Classical Heisenberg spins on the body-centred tetragonal lattice, with J₁ and J₂

The infinite body-centred tetragonal lattice consists of the integer points (x, y, z) with all three coordinates even or all odd, with metric R² = x² + y² + 3z². Each site has a classical unit vector S in three dimensions, and H = Σ J Sᵢ·Sⱼ, counting each pair once, with couplings labelled by symmetry class.

class | R² | example | pairs per site
1 | 4 | (0,0,0) to (2,0,0) | 2
2 | 5 | (0,0,0) to (1,1,1) | 4

Bound the ground-state energy per site, E₀, for (J₁, J₂) = (1, 1), (3, 1), (1, −1) and (6, 7).

The Luttinger–Tisza method relaxes |S| = 1 on every site to ⟨|S|²⟩ = 1 on average. The energy is then a quadratic form in Fourier modes, so E₀ ≥ min λ(k), where λ is Λ = ½ Σ J e^(ik·r), summed over the separations r. Here k·r = ux + vy + wz.
Λ = J₁(cos 2u + cos 2v) + 4J₂ cos u cos v cos w

Symmetric points of the zone give:
k₁ = (0°, 0°, 0°): 2J₁ + 4J₂
k₂ = (90°, 90°, 0°): −2J₁
k₃ = (90°, 0°, 90°): 0
k₄ = (0°, 0°, 180°): 2J₁ − 4J₂
k₅ = (90°, 90°, 90°): −2J₁

For (1, 1), in terms of each class's mean C = ⟨Sᵢ·Sⱼ⟩, the energy per site is E = 2C₁ + 4C₂ ≥ −6. A squared sum of the spins a, b, c, … of a cluster is never negative, and averaging it over the cluster's symmetry images constrains these means. Brackets give the classes of its pairs.
On the tetrahedron a (0,0,0), b (2,0,0), c (1,−1,1), d (1,1,1) [ab, cd in class 1; ac, ad, bc, bd in 2], ⟨|a + b + c + d|²⟩ = 4 + 4C₁ + 8C₂, so L₁ = 1 + C₁ + 2C₂ ≥ 0. So E + 2 = 2L₁ ≥ 0.
In floating point, λ = 6, −2, 0, −2, −2 at the symmetric points. The least found is −2, at k₂, k₄ and k₅.
Collinear spins at azimuth k·r on the site at r, with k = (0°, 0°, 180°), all at polar angle 90° (as whenever none is given), have C = (1, −1) and E = −2. So E₀ = −2. Relative to the size of the upper bound, the gaps were 200% (bonds) and 0 (squares). The lower bound used only ⟨|S|²⟩ = 1, so it holds for every mode. The uniform mode has eigenvalue 6, so at magnetization M, E ≥ −2 + 8M², and a field h ≥ 16, which adds −hM, saturates the spins.

For (3, 1), E = 6C₁ + 4C₂ ≥ −10. Better, E + 6 = 2L₁ + 4(1 + C₁) ≥ 0.
Here λ = 10, −6, 0, 2, −6 at the symmetric points. The least found is −6, at k₂ and k₅.
Collinear spins with k = (90°, 90°, 0°) have C = (−1, 0) and E = −6. So E₀ = −6. The gaps were 67% (bonds) and 0 (squares).

For (1, −1), E = 2C₁ − 4C₂ ≥ −6.
On the sites of L₁, ⟨|a + b − c − d|²⟩ = 4 + 4C₁ − 8C₂, so L₂ = 1 + C₁ − 2C₂ ≥ 0. So E + 2 = 2L₂ ≥ 0.
Here λ = −2, −2, 0, 6, −2 at the symmetric points. The least found is −2, at k₁, k₂ and k₅.
Collinear spins with k = (0°, 0°, 0°) have C = (1, 1) and E = −2. So E₀ = −2. The gaps were 200% (bonds) and 0 (squares).

For (6, 7), E = 12C₁ + 28C₂ ≥ −40. Better, E + 16 = 12L₁ + 4(1 + C₂) ≥ 0.
Here λ = 40, −12, 0, −16, −12 at the symmetric points. The least found is −16, at k₄.
Collinear spins with k = (0°, 0°, 180°) have C = (1, −1) and E = −16. So E₀ = −16. The gaps were 150% (bonds) and 0 (squares).